Is there a complete gap above band 4 of a tetragonal lattice with space group P4₂/mnm?

An atom in the infinite continuum has H = −∇² + V with

V = 2.5 (cos x cos z + cos y cos z) + 5 sin x sin y cos z.

The coordinates are the phases bᵢ·r of the cell's reciprocal basis, so ∇² = ∂x² + ∂y² + 1.5∂z², with energies in units of ħ²b₁²/2m. Reciprocal vectors G = (h, j, l) have integer entries, and |G|² = h² + j² + 1.5l². Bound Δ = min E₅(k) − max E₄(k), over the whole Brillouin zone of the primitive cell.

Bounds are rounded outwards (lower ones down, upper ones up), and squared distances are rounded up. Percentages and bounds on Δ come from the printed numbers, unless marked “before rounding” or “by slope”.

Term by term V ≥ −(2.5×2 + 5×1) = −10, and subdividing the cell proves V ≥ v = −6.26. Treated as separate oscillators (uncertified), the wells give Δ ≈ 2.7.

well at (in units of π) | per primitive cell | V | curvatures κ | quanta √(2κ) | lowest level
(1/3, 1/3, 1) | 4 | −6.25 | 3.75, 6.25, 9.38 | 2.74, 3.54, 4.33 | −0.95

Symmetry and time reversal leave 1/16 of the zone, a polyhedron with corners Γ = (0, 0, 0), X = (1/2, 0, 0), Z = (0, 0, 1/2), M = (1/2, 1/2, 0), R = (1/2, 0, 1/2) and A = (1/2, 1/2, 1/2), where |k|² ≤ 7/8. Plane waves up to a cutoff give upper bounds. On the rest H(k) ≥ d(G) = (|G| − |k|max)² − 6.26. If every d exceeds 0.2, subtracting Σ V|G⟩⟨G|V/(d − 0.2) over them (Schur) gives a lower matrix, whose levels below 0.2 are lower bounds at every k. Where a coarse search puts the edges, the two matrices give:

G² up to | waves | least d | E₄ at Z | E₅ at Γ
4 | 31 | (√5 − 0.935)² − 6.26 ≈ −4.6 | ≤ −0.62, no lower bound | ≤ 0.65, no lower bound
7 | 73 | (√8 − 0.935)² − 6.26 ≈ −2.7 | ≤ −1.14, no lower bound | ≤ 0.25, no lower bound
11.5 | 153 | (√13 − 0.935)² − 6.26 ≈ 0.9 | [−1.69, −1.32] | [−0.27, 0.05]
18.5 | 291 | (√19 − 0.935)² − 6.26 ≈ 5.5 | [−1.3695, −1.3612] | [0.0166, 0.0204]
25 | 425 | (√26 − 0.935)² − 6.26 ≈ 11.1 | [−1.3651, −1.3637] | [0.01867, 0.01952]

With 425 waves, the symmetry points and corners show that Δ ≤ 0.02 + 1.37 = 1.39:

k | levels for V = 0 | lower bands, roughly | E₄ | E₅
Γ | 0, 1 (×4) | −2.0, −1.8, −1.4 | [−1.37, −1.36] | [0.01, 0.02]
X | 1/4 (×2), 5/4 (×4) | −1.9, −1.9, −1.4 | [−1.38, −1.37] | [0.04, 0.05]
Z | 3/8 (×2), 11/8 (×8) | −1.9, −1.9, −1.4 | [−1.37, −1.36] | [0.05, 0.06]
M | 1/2 (×4), 2 (×8) | −1.9, −1.9, −1.4 | [−1.41, −1.40] | [0.12, 0.13]
R | 5/8 (×4), 13/8 (×8) | −1.9, −1.9, −1.4 | [−1.39, −1.38] | [0.09, 0.10]
A | 7/8 (×8) | −1.9, −1.9, −1.4 | [−1.41, −1.39] | [0.09, 0.10]

In between, use that H(k) − |k|² is affine in k. Cut the domain into eight cells and freeze the four lowest states of each centre. Their top Ritz value is at least E₄ and convex in k, so the corners prove E₄ ≤ −1.15:

corners (worst 6 cells) | top Ritz value there
Γ, X, R, (1/4, 1/4, 1/4) | −1.15, −1.25, −1.16, −1.31
Γ, Z, R, (1/4, 1/4, 1/4) | −1.15, −1.23, −1.17, −1.30
(1/4, 1/4, 1/4), X, M, A | −1.31, −1.16, −1.29, −1.19
(1/4, 1/4, 1/4), X, R, A | −1.31, −1.16, −1.26, −1.19
(1/4, 1/4, 1/4), Z, R, (1/4, 1/4, 1/2) | −1.30, −1.22, −1.24, −1.35
Γ, X, (1/4, 1/4, 0), (1/4, 1/4, 1/4) | −1.22, −1.23, −1.34, −1.30

For E₅, cut the domain afresh, and in each cell add to the lower matrix a large multiple of the projector on the centre's four lowest states. That has rank four, so the least eigenvalue μ is still at most E₅. For any point c, μ − |k − c|² is concave in k, so its least value at the corners bounds the whole cell. With rounded entries this gives E₅ ≥ −0.21:

corners (worst 6 cells) | μ there | c | squared distance to c | least difference
(1/4, 1/4, 1/4), X, M, A | 0.01, −0.10, 0.07, 0.02 | (0.5, 0.2, 0.2) | 0.07, 0.10, 0.15, 0.23 | −0.21
(1/4, 1/4, 1/4), X, R, A | 0.02, −0.03, 0.02, −0.04 | (0.5, 0.25, 0.25) | 0.07, 0.16, 0.16, 0.16 | −0.20
Γ, X, R, (1/4, 1/4, 1/4) | −0.10, −0.02, 0.03, 0.01 | (0.2, 0, 0.2) | 0.10, 0.15, 0.23, 0.07 | −0.20
Γ, Z, R, (1/4, 1/4, 1/4) | −0.03, −0.01, −0.03, 0.01 | (0.25, 0, 0.25) | 0.16, 0.16, 0.16, 0.07 | −0.19
Γ, X, (1/4, 1/4, 0), (1/4, 1/4, 1/4) | −0.08, −0.08, 0.03, 0.05 | (0.25, 0, 0) | 0.07, 0.07, 0.07, 0.16 | −0.15
(1/4, 1/4, 0), X, M, (1/4, 1/4, 1/4) | 0.03, −0.10, 0.00, 0.05 | (0.5, 0.15, 0) | 0.08, 0.03, 0.13, 0.17 | −0.13

Conversely, E₄ ≥ −1.3651 at Z and E₅ ≤ 0.01952 at Γ, so Δ ≤ 1.38462. The slack is the distance to that, as a share of its size. Now bisect the worst cell repeatedly, each half keeping its parent's bound if that is better. Here the corner values and distances aren't rounded. For comparison, the last column uses only that √(E + 6.26) has slope at most 1 in k, with at least as many cells.

cells | max E₄ ≤ | min E₅ ≥ | Δ ≥ | slack | time | Δ ≥, by slope
3 + 3 | −0.99 | −0.39 | 0.60 | 57% | 0.5 s | −3.65
8 + 8 | −1.15 | −0.20 | 0.95 | 31% | 1.8 s | −2.61
40 + 40 | −1.28 | −0.04 | 1.24 | 10% | 10 s | −0.96
200 + 200 | −1.348 | 0.015 | 1.363 | 1.6% | 49 s | 0.13
800 + 200 | −1.3623 | 0.0158 | 1.3781 | 0.47% | 76 s | 0.61

So 1.3781 ≤ Δ ≤ 1.38462, and the gap is complete. Before rounding, the cutoff's uncertainty in the two levels behind the upper bound makes up 33% of this interval. The cells that could still hold the edges are too spread out to locate them. The oscillator estimate is about 1.9 to 2.0 times the gap.

The same proof at other depths gives:

V scaled by | max E₄ | min E₅ | Δ
0.25 | [0.94, 0.96] | [0.95, 0.96] | [−0.01, 0.02]
0.5 | [0.30, 0.31] | [0.87, 0.89] | [0.56, 0.59]
0.75 | [−0.48, −0.46] | [0.58, 0.59] | [1.04, 1.07]
1 | [−1.3651, −1.3623] | [0.0158, 0.01952] | [1.3781, 1.38462]